Choosing N-representability conditions beyond P, Q and G: 4 electrons in 6 orbitals of Ti(OH)H

Ti(OH)H, bent to 120°. Bond lengths in Å: Ti–H4 1.73. We keep 4 electrons in 6 delocalized ROHF/def2-SVP orbitals of the triplet, named by their main parts, and freeze the other 28. Filled in the mean field: 1 = σ(Ti–H4). Half filled: 2 = d(Ti), 3 = sd(Ti). Empty: 4 = d′(Ti), 5 = d′′(Ti) − σ*(Ti–H4), 6 = d′′(Ti) + σ*(Ti–H4).

H = Σ h_pq E_pq + ½ Σ (pq|rs)(E_pq E_rs − δ_qr E_ps), where E_pq = a_p†a_q + b_p†b_q, and a and b annihilate up and down electrons. Our bounds are for this finite model, defined by these rounded integrals, with h_pq = h_qp, (pq|rs) = (qp|rs) = (rs|pq) and all others zero. Repulsion integrals under 5 were replaced by their mean field. All energies are in millihartree.
h11 = −1506, h22 = −1525, h33 = −1351, h44 = −1491, h55 = −1400, h66 = −1049, h12 = −1, h13 = 97, h15 = 59, h16 = 54, h24 = −18, h34 = −1, h35 = −54, h36 = 191, h46 = 5, h56 = −81
(11|11) = 519, (11|22) = 312, (11|33) = 285, (11|44) = 320, (11|55) = 339, (11|66) = 313, (22|22) = 665, (22|33) = 504, (22|44) = 599, (22|55) = 574, (22|66) = 410, (33|33) = 454, (33|44) = 503, (33|55) = 475, (33|66) = 367, (44|44) = 633, (44|55) = 562, (44|66) = 417, (55|55) = 586, (55|66) = 410, (66|66) = 346
(13|13) = 10, (14|14) = 7, (15|15) = 38, (16|16) = 45, (23|23) = 26, (24|24) = 25, (25|25) = 23, (26|26) = 12, (34|34) = 12, (35|35) = 17, (36|36) = 59, (45|45) = 22, (46|46) = 10, (56|56) = 29
(11|13) = −36, (11|15) = 52, (11|16) = −88, (11|24) = 9, (11|35) = 10, (11|36) = −34, (11|56) = −23, (22|13) = −34, (22|15) = −67, (22|16) = 21, (22|26) = 6, (22|35) = 34, (22|36) = −125, (22|46) = −5, (22|56) = 52, (33|13) = −27, (33|15) = −49, (33|16) = 21, (33|35) = 26, (33|36) = −99, (33|56) = 36, (44|13) = −38, (44|15) = −62, (44|16) = 23, (44|26) = 6, (44|35) = 33, (44|36) = −134, (44|46) = −7, (44|56) = 51, (55|13) = −39, (55|15) = −58, (55|16) = 6, (55|35) = 36, (55|36) = −119, (55|46) = −5, (55|56) = 49, (66|13) = −26, (66|15) = −16, (66|16) = −6, (66|35) = 15, (66|36) = −71, (66|56) = 25
(12|25) = −6, (13|16) = 6, (13|35) = −7, (13|36) = 16, (14|45) = −5, (15|16) = −32, (15|35) = −9, (15|36) = 22, (15|56) = −18, (16|36) = −9, (16|56) = 19, (23|26) = −7, (23|45) = −11, (24|56) = −8, (35|36) = −12, (36|56) = −19

How cheaply can we bound the energy E of the lowest triplet to within 0.5? The variational 2-RDM (two-electron reduced density matrix) lower bound, or bootstrap, is a semidefinite program. Its unknowns are the one- and two-body moments (expectation values), and it minimizes ⟨H⟩ under conditions that the true state meets. The moments that it finds, the minimizer, need not be those of any state. They can be taken real, and averaged over spin rotations. For an open shell, averaging over rotations makes the program smaller but the bound weaker. We start with the sum rules ⟨N⟩ = 4, ⟨E_pq N⟩ = 4⟨E_pq⟩ and ⟨S²⟩ = 2, and with ⟨O†O⟩ ≥ 0 for every O that removes two electrons (the P condition), adds two (Q) or moves one (G). At each step we try further conditions, going on to larger ones, up to a limit, if none gains much. We shortlist them by their results, and from that list keep the cheapest that meets the target, or else the cheapest that gains at least three quarters as much as the best.

For orbital 1, say, α1 = a1†a1, β1 = b1†b1, α1′ = 1 − α1, n1 = E11, m1 = 2 − n1, q1 = n1 − 1, S1 is its spin, and s1 projects on single occupation. A configuration lists the number of electrons in each orbital. The upper bound comes from a truncated configuration-interaction (CI) trial state, here CI in the configurations 211000, 111010, 110011, 111001, 011011, 011002, 011020, 210100, 210001, 110020, 112000 and 012001, at −3716.87. Its main configurations, with their weights rounded down, are 211000 98.1%, 111010 0.36%, 110011 0.35%, 111001 0.30%, 011011 0.26%, 011002 0.21%. We build several such states with the help of full CI, which is affordable here, and pick one with a small error. Full CI also guides the search, by showing how much is left to gain. Numbers are computed in floating point unless they are called proved. Proved bounds are rounded outwards. Unproved energies and gains can be off by 1 in their last digit, as we round them so that they add up. Working uses the printed numbers, an expectation value given without working uses the unrounded moments, and a 0 may be a small number rounded.

Step 1. P, Q and G give −3719.20, which leaves a gap of 2.33. We show a few of the moments, rounded, in units of 10⁻⁴. We mostly pick ones that differ a lot from the trial state's, or that a test below depends on.
moment | meaning | trial state | minimizer
q2 | excess electrons in d(Ti) | 0 | −43
s2 | d(Ti) singly occupied | 10000 | 9956
m1q2 | holes in σ(Ti–H4) times excess electrons in d(Ti) | 0 | −113
q2n4 | excess electrons in d(Ti) times electrons in d′(Ti) | 0 | −22
S2·S6 | spin correlation of d(Ti) and orbital 6 | 15 | 28
E63 | an electron from sd(Ti) to orbital 6 | 228 | 327
E61² | a pair from σ(Ti–H4) to orbital 6 | −920 | −1115
Against the trial state, the minimizer changes the terms of H that move no electrons by +3.81. Among the others, it saves most on moving an electron from sd(Ti) to orbital 6 (−1.02), then a pair from σ(Ti–H4) to orbital 6 (−0.88), then two electrons from σ(Ti–H4) and sd(Ti) to orbitals 5 and 6 (−0.87).

To find the numbered tests, we scan thousands of simple inequalities at the minimizer, and pick a few that it breaks, favouring short ones with a large estimated gain. For contrast, we sometimes add one that it meets.

(1) While d(Ti) holds one electron, the other orbitals have spin ½ or 3/2, to make 1 in all. Then S2·S = ½(S² + S2² − (S − S2)²) is 1 or −½. So S2·S ≤ s2.
⟨S2·S⟩ = ⟨¾ s2 + S1·S2 + S2·S3 + S2·S4 + S2·S5 + S2·S6⟩ = ¾(9956) + (−10) + 2471 + 7 + 23 + 28 = 9986
⟨s2 − S2·S⟩ = 9956 − 9986 = −30, which is impossible. The trial state gives 10.5. Mixing in 30/40.5 ≈ 74% of the trial state would repair it, so alone it can close at most that much of the gap.

(2) X = α1′ + α2 + β2 + α4 + β4 − 1 takes integer values, so X(X − 1) ≥ 0.
⟨½X(X − 1)⟩ = ⟨1 − α1′ − α2 − β2 − α4 − β4 + α1′α2 + α1′β2 + α1′α4 + α1′β4 + α2β2 + α2α4 + β2α4 + α2β4 + β2β4 + α4β4⟩ = 10000 − 155 − 4978 − 4978 − 26 − 26 + 53 + 46 + 4 + 5 + 0 + 10 + 5 + 5 + 10 + 3 = −22, which is impossible. The trial state gives 0.

Erdahl's T1 condition is ⟨O†O + OO†⟩ ≥ 0 for any sum O of products of three annihilators. The three-body terms cancel. T2 is like T1, but for products of a creator followed by two annihilators. Braces limit O to some orbitals. Three sets in braces give the orbitals for each of O's three factors. We can ask that a few orbitals have a positive reduced density matrix, with only the electron numbers and spins that the other orbitals can complete. Its higher moments are new unknowns, shared with any other condition on those orbitals.
A condition's cost is its number of Lagrange multipliers: one for an equation or inequality, and r(r + 1)/2 for each spin block with r rows, which makes 2034 for P, Q and G. Its least eigenvalue is that of its matrix at the current minimizer, in the moments' units, with a row for each distinct product of operators. Its gain is the rise in the bound when we add it and solve again. A density matrix has a row for each allowed state. Higher moments are chosen to make the least eigenvalue as large as possible, even where kept conditions share them.
To search for good orbitals for a type of condition, we estimate the gains of many choices, solve with up to three of the most promising, and list the best. Other candidates may just take the orbitals of a numbered test. In all we solve with 13 conditions, and list 7.
condition | cost | least eigenvalue | gain
(1) alone | 1 | – | 0.03
(2) alone | 1 | – | 0.02
(1) for every choice of orbitals | 6 | – | 0.05
T2 on {2}†{1}{1,3,5,6} | 34 | −29 | 0.21
T1 on {1,5,6} | 37 | −19 | 0.31
density matrix of {1,3,6} | 77 | −3.5 | 0.46
density matrix of {1,2,4} | 77 | −1.6 | 0.05
We keep the density matrix of {1,3,6}, and the gap falls to 1.87.

Step 2.
moment | meaning | trial state | minimizer
q2 | excess electrons in d(Ti) | 0 | −39
s2 | d(Ti) singly occupied | 10000 | 9960
m1n5 | holes in σ(Ti–H4) times electrons in orbital 5 | 198 | 296
S2·S6 | spin correlation of d(Ti) and orbital 6 | 15 | 32
E51² | a pair from σ(Ti–H4) to orbital 5 | −784 | −1018

(3) This tests the amplitude for moving an electron from orbital 5 to orbital 6 with the T1 operators u = a1b1a5 and v = a1b1a6, writing (u,v) for ⟨u†v + vu†⟩.
(u,u) = ⟨α1β1α5 + α1′β1′α5′⟩ = ⟨α5 + α1′β1′ − α1′α5 − β1′α5⟩ = 95 + 87 − 90 − 57 = 35
(v,v) = ⟨α1β1α6 + α1′β1′α6′⟩ = ⟨α6 + α1′β1′ − α1′α6 − β1′α6⟩ = 90 + 87 − 67 − 71 = 39
(u,v) = ⟨a6†a5 − a6†a5α1′ − a6†a5β1′⟩ = −50 − (−47) − (−52) = 49
For O = u − v, (O,O) = 35 + 39 − 2(49) = −24, which is impossible. The trial state gives 4.4.

(4) The spin of d(Ti) can couple to orbital 6 only while that holds one electron, and S2·S6 is −¾ in a singlet and ¼ in a triplet. So S2·S6 ≤ ¼ s6.
⟨¼ s6 − S2·S6⟩ = ¼(111) − 32 = −4.25, which is impossible. The trial state gives 9.2. So alone it can close at most 4.25/13.45 ≈ 32% of the gap.

We solve with 10 conditions, and list 5.
condition | cost | least eigenvalue | gain
(4) alone | 1 | – | 0.01
density matrix of {2,6} | 14 | −2.1 | 0.01
T1 on {1,5,6} | 37 | −15 | 0.24
density matrix of {2,5,6} | 77 | −6.3 | 0.32
T2 on {2}†{1,3,5}{1,5,6} | 126 | −50 | 0.42
We keep the density matrix of {2,5,6}, and the gap falls to 1.55.

Step 3.
moment | meaning | trial state | minimizer
n4 | electrons in d′(Ti) | 6 | 70
s2 | d(Ti) singly occupied | 10000 | 9942
m1n5 | holes in σ(Ti–H4) times electrons in orbital 5 | 198 | 283
S4·S5 | spin correlation of d′(Ti) and orbital 5 | 0 | 8
E51² | a pair from σ(Ti–H4) to orbital 5 | −784 | −996

(5) While d′(Ti) holds one electron, the other orbitals have spin ½ or 3/2, to make 1 in all. Then S4·S = ½(S² + S4² − (S − S4)²) is 1 or −½. So S4·S ≤ s4.
⟨S4·S⟩ = ⟨¾ s4 + S1·S4 + S2·S4 + S3·S4 + S4·S5 + S4·S6⟩ = ¾(65) + 6 + 8 + 4 + 8 + 5 ≈ 80
⟨s4 − S4·S⟩ = 65 − 80 = −15, which is impossible. The trial state gives 0.

(6) This tests the amplitude for moving an electron from orbital 5 to orbital 6 with the T1 operators u = a1b1a5, v = a1b1a6 and w = b1a5a6.
(u,u) = ⟨α1β1α5 + α1′β1′α5′⟩ = ⟨α5 + α1′β1′ − α1′α5 − β1′α5⟩ = 87 + 83 − 86 − 55 = 29
(v,v) = ⟨α1β1α6 + α1′β1′α6′⟩ = ⟨α6 + α1′β1′ − α1′α6 − β1′α6⟩ = 86 + 83 − 64 − 68 = 37
(w,w) = ⟨β1α5α6 + β1′α5′α6′⟩ = ⟨β1′ − β1′α5 − β1′α6 + α5α6⟩ = 141 − 55 − 68 + 19 = 37
(u,v) = ⟨a6†a5 − a6†a5α1′ − a6†a5β1′⟩ = −47 − (−45) − (−48) = 46
(u,w) = ⟨−a6†a1β1′ + a6†a1α5⟩ = −(−16) + 1 = 17
(v,w) = ⟨a5†a1β1′ − a5†a1α6⟩ = 23 − (−5) = 28
For O = 3u − 3v + w, (O,O) = 9(29) + 9(37) + 37 − 18(46) + 6(17) − 6(28) = −263, which is impossible. The trial state gives 47.

(7) W = S1·S5 − 3 S3·S5 vanishes unless orbital 5 has an unpaired electron. If only orbital 1 has one too, W ≥ −¾, and if only 3 has, W ≥ −¾. If both have, W is −½ in the quartet and ½ ± ½√13 in the doublets. So, rounding down, W ≥ −(11/8) s5.
⟨(11/8) s5 + S1·S5 − 3 S3·S5⟩ = (11/8)(101) + (−46) − 3(23) ≈ 23.9, so it holds. The trial state gives 78.

T2′ extends T2 by letting each of its two squares add its own single annihilators, on any of the same orbitals, to O.
We solve with 20 conditions, and list 10.
condition | cost | least eigenvalue | gain
(5) alone | 1 | – | 0.02
(5) for every choice of orbitals | 6 | – | 0.02
T1 on {1,5,6} | 37 | −15 | 0.15
T2 on {3,5}†{1}{5,6} | 46 | −13 | 0.06
density matrix of {1,5,6} | 77 | −1.5 | 0.19
T2 on {2}†{1,3,5}{1,5,6} | 126 | −36 | 0.15
T1 on {1,3,5,6} | 220 | −34 | 0.50
density matrices of {1,2,5}, {1,5,6} and {3,5,6} | 231 | −3.9 | 0.48
T2 on {3,5,6}†{1,6}{1,5,6} | 345 | −32 | 0.25
T2′ on {3,5}†{1,5,6}{1,5,6} | 372 | −34 | 0.25
We keep T1 on {1,3,5,6}, and the gap falls to 1.05.

Step 4.
moment | meaning | trial state | minimizer
n4 | electrons in d′(Ti) | 6 | 70
s2 | d(Ti) singly occupied | 10000 | 9958
s3 | sd(Ti) singly occupied | 9945 | 9886
E51 | an electron from σ(Ti–H4) to orbital 5 | −578 | −609
E63 | an electron from sd(Ti) to orbital 6 | 228 | 278
Against the trial state, the minimizer changes the terms of H that move no electrons by +1.91. Among the others, it saves most on moving an electron from σ(Ti–H4) to orbital 5 (−0.58), then an electron from sd(Ti) to orbital 6 (−0.52), then two electrons from σ(Ti–H4) and sd(Ti) to orbitals 5 and 6 (−0.46).

We solve with 10 conditions, and list 5.
condition | cost | least eigenvalue | gain
density matrix of {1,2,5} | 77 | −3.4 | 0.11
T1 on {1,2,5,6} | 220 | −20 | 0.06
density matrices of {1,2,5}, {1,3,5} and {3,5,6} | 231 | −3.5 | 0.23
density matrices of {1,2,5}, {1,5,6} and {3,5,6} | 231 | −3.4 | 0.25
T2 on {1,3,5}†{2}{1,3,5,6} | 378 | −34 | 0.12
We keep the density matrices of {1,2,5}, {1,5,6} and {3,5,6}, and the gap falls to 0.80.

Step 5.
moment | meaning | trial state | minimizer
n4 | electrons in d′(Ti) | 6 | 76
q2 | excess electrons in d(Ti) | 0 | −44
s2 | d(Ti) singly occupied | 10000 | 9955
E51 | an electron from σ(Ti–H4) to orbital 5 | −578 | −585
E63 | an electron from sd(Ti) to orbital 6 | 228 | 261

Doublet or quartet limits O to that spin. Three-positivity is ⟨O†O⟩ ≥ 0 for every O with terms of degree one and three, with the three-body moments as new unknowns.
We solve with 24 conditions, and list 12.
condition | cost | least eigenvalue | gain
T1 on {1,2,3} | 37 | 15 | 0.00
density matrix of {1,2,4} | 77 | −0.19 | 0.01
density matrices of {1,2,5}, {1,3,5} and {3,5,6} | 231 | −0.17 | 0.01
T2′ on {1,2,3} | 606 | −4.8 | 0.00
density matrices of {1,2,3,6} and {1,3,5,6} | 852 | −1.3 | 0.37
T1 on {1,3,4,5,6} | 875 | −7.0 | 0.09
T2′ on {2,5,6}†{1,2}{1,3,5} | 1066 | −11 | 0.04
three-positivity on {1,2,4} | 1094 | −0.73 | 0.00
quartet T2 on {1,3,4,5,6} | 1275 | −3.7 | 0.01
all of T1 | 2695 | −22 | 0.12
T2′ on {1,2,3,5}†{5,6}{1,2,3,5,6} | 3181 | −10 | 0.18
T2 on {1,2,3,5,6}†{1,2,3}{2,3,5,6} | 6085 | −31 | 0.08
The last addition has cut the gain of the density matrices of {1,2,5}, {1,3,5} and {3,5,6} from 0.23 to 0.01. We keep the density matrices of {1,2,3,6} and {1,3,5,6}, and the gap falls to 0.43.

These five additions cost 1457, and meet the target. Leaving out each addition in turn would lose 0.00, 0.01, 0.00, 0.02 and 0.37. So the density matrices of {1,2,5}, {1,5,6} and {3,5,6}, the costliest that the target can spare, could now be dropped, which would save 231 and leave a gap of 0.45. For comparison, P, Q and G would leave 0.79 with all of T1 at a cost of 2695, or 0.27 with all of T2′ at a cost of 30201.

For the member of the multiplet with Sz = S, which S₊ annihilates, instead of the average over rotations, P, Q and G alone would cost 5772 and leave an energy gap of 0.30.

For the conditions that we kept, the Lagrange multipliers write H as a constant plus terms with nonnegative expectation values (a sum-of-squares certificate, too long to print). Rounding them and the trial state, checking in exact arithmetic and rounding the result outwards proves −3717.30 ≤ E ≤ −3716.86.
Evaluating the certificate in the trial state shows where the remaining gap is, rounded so as to add up: 0.04 in P, 0.11 in Q, 0.15 in G, 0.06 in the density matrices of {1,2,5}, {1,5,6} and {3,5,6} and 0.07 in the density matrices of {1,2,3,6} and {1,3,5,6}. The other conditions have under 0.01 each. Full CI gives −3717.10, so 0.23 of the gap is the trial state's own error.